The vertical singlet–triplet gap of OHCHCHCHCHCHO, by partitioning

C₅H₆O₂ is the planar all-trans zigzag OH–CH–CH–CH–CH–CH–O, numbered 1 to 7 in that order. Its chain bonds lie in the yz plane at ±30° to +y, with the even atoms towards +z, and all its angles are 120°, with the zigzag continued by the H on O1. It has O1–C2 = 1.34, C2–C3 = 1.35, C3–C4 = 1.45, C4–C5 = 1.36, C5–C6 = 1.46, C6–O7 = 1.22, O–H = 0.97 and C–H = 1.09 Å. Ĥ is the Coulomb Hamiltonian of 8 π electrons (44 more are frozen) in 7 orbitals: π₁² π₂² π₃² π₄² of Hartree–Fock (RHF) in cc-pVDZ, and the 3 virtual π combinations closest to the STO-3G space. Its rounded integrals define a finite-basis problem, not the continuum one. Energies are in mEh, with totals counted from E(RHF) = −342.532 Eh. The Fock levels are π₁ −600 (74% on O1), π₂ −521 (46% on O7), π₃ −435 (30% on C4), π₄ −309 (30% on C5), π₅ 155 (27% on C4), π₆ 297 (29% on C6) and π₇ 398 (27% each on C4 and C5). Percentages are uncertified weights of orbitals on atoms and, below, of vectors in excitations i → a of the RHF determinant (only the largest are listed). The active orbitals are then relaxed to minimize the mean energy of the two states below (CASSCF), and keep their names.

Bound G = E(triplet) − E(singlet) between the lowest states of each spin in these orbitals (labels in Cs), from growing sets of perturbatively selected configurations. Bounds are rounded outwards. Widths are taken from the printed bounds; other table entries, intermediate steps and diagnostics use unrounded values.

As an exception, the bounds on G come from the printed bounds on the two energies. The Ritz bound U is rounded up.

Each set starts from the heaviest configuration in its spin's lowest state, as found by an untimed diagonalization. The kept configurations give a Ritz bound U, with residual r. Replacing Ĥ's block among the others by anything smaller gives a lower bound, as a small Schur complement. Two choices are a flat floor q, and a scaled diagonal U + κ(D − U), with D each configuration's mean energy. The best q and κ are found from that whole block, and proved by Cholesky factorizations. For small r, the scaled bound is usually about U − e₂/κ, where e₂ = Σr²/(D − U) is the second-order correction.

The singlet (490 ¹A′ states) starts from RHF's occupations. Its largest second-order terms are 7.65 (π₄² → π₅²), 4.47 (π₃ π₄ → π₅ π₆) and 4.37 (π₃² → π₅²). With a residual norm of 247.14 and q = 152, the flat bound is 77.99 − √(74.01² + 247.14²) ≈ −180.0.
kept | ms | U | ‖r‖ | q | flat bound | e₂ | κ | scaled bound | state that limits κ
1 | 110 | 4.0 | 247 | 152 | −180.0 | 64.7 | 0.23 | −154.8 | 23% π₄² → π₅²
5 | 92 | −12.9 | 232 | 187 | −168.8 | 51.7 | 0.32 | −133.7 | 18% π₂ π₄ → π₅²
15 | 98 | −35.0 | 206 | 204 | −173.3 | 37.5 | 0.39 | −125.2 | 18% π₂ π₄ → π₅²
44 | 100 | −70.6 | 115 | 309 | −112.2 | 9.25 | 0.48 | −92.7 | 9.2% π₂ π₃ π₄ → π₅² π₆
104 | 90 | −80.2 | 59.1 | 396 | −89.2 | 1.98 | 0.53 | −84.5 | 5.5% π₂ π₄² → π₅² π₇
220 | 180 | −82.38 | 26.7 | 418 | −84.18 | 0.332 | 0.60 | −82.99 | 13% π₁ π₄² → π₅² π₇
With 104 kept, the scaled bound is 1.7 under the uncertified −82.799, and the flat one 6.4. Plain U − e₂ is no bound: with 1 kept it gives −60.7, above that −82.799.

The triplet (588 ³A′ states) starts from π₄ → π₅. Left outside is a state that is 44% π₃ → π₅, too low for a useful κ. With a residual norm of 237.03 and q = 103, the flat bound is 125.13 − √(22.13² + 237.03²) ≈ −113.0.
kept | ms | U | ‖r‖ | q | flat bound | e₂ | κ | scaled bound | state that limits κ
1 | 140 | 147.3 | 237 | 103 | −113.0 | – | – | – | 44% π₃ → π₅
5 | 260 | 116.4 | 228 | 194 | −82.9 | 68.2 | 0.19 | −53.1 | 35% π₂ → π₅
16 | 240 | 80.4 | 196 | 263 | −56.5 | 38.4 | 0.37 | −11.7 | 26% π₂ → π₅
52 | 220 | 57.0 | 152 | 296 | −37.7 | 21.1 | 0.46 | 7.9 | 17% π₁ π₄ → π₅²
121 | 190 | 36.8 | 87.5 | 581 | 19.9 | 5.32 | 0.54 | 25.4 | 8.0% π₁ π₃ π₄ → π₅² π₆
266 | 370 | 30.7 | 38.8 | 748 | 28.1 | 0.844 | 0.59 | 29.0 | 7.4% π₁ π₂ π₃ π₄ → π₅² π₆ π₇
With 121 kept, the scaled bound is 4.2 under the uncertified 29.574, and the flat one 9.7. Plain U − e₂ is no bound: with 5 kept it gives 48.2, above that 29.574. Ignoring the signs outside the kept 121, as Gershgorin's discs do, would cut κ from 0.54 to −0.80.

Row by row, with the better lower bound, G lies in [−117.0, 302.1], [−40.2, 250.1], [23.3, 205.6], [78.5, 149.7], [105.6, 121.3] and [111.38, 113.69]. The last is [3.030, 3.094] eV, with a width of 2.1% of the uncertified |G| = 112.4 mEh. In this space the singlet is lower, as row 3 is the first to show.

Varying C2–C3, with new orbitals and about 45% kept:
C2–C3 | singlet | energy | triplet | energy | G
1.20 Å | ¹A′, 88% RHF's occupations | [−50.78, −50.09] | ³A′, 71% π₄ → π₅ | [77.0, 79.1] | [127.09, 129.88]
1.35 Å | ¹A′, 87% RHF's occupations | [−82.99, −82.38] | ³A′, 73% π₄ → π₅ | [29.0, 30.7] | [111.38, 113.69]
1.50 Å | ¹A′, 84% RHF's occupations | [−63.77, −63.19] | ³A′, 74% π₄ → π₅ | [23.14, 24.06] | [86.33, 87.83]
1.60 Å | ¹A′, 82% RHF's occupations | [−37.89, −37.36] | ³A′, 76% π₄ → π₅ | [32.42, 33.12] | [69.78, 71.01]

So G falls at each step from 1.20 Å to 1.60 Å.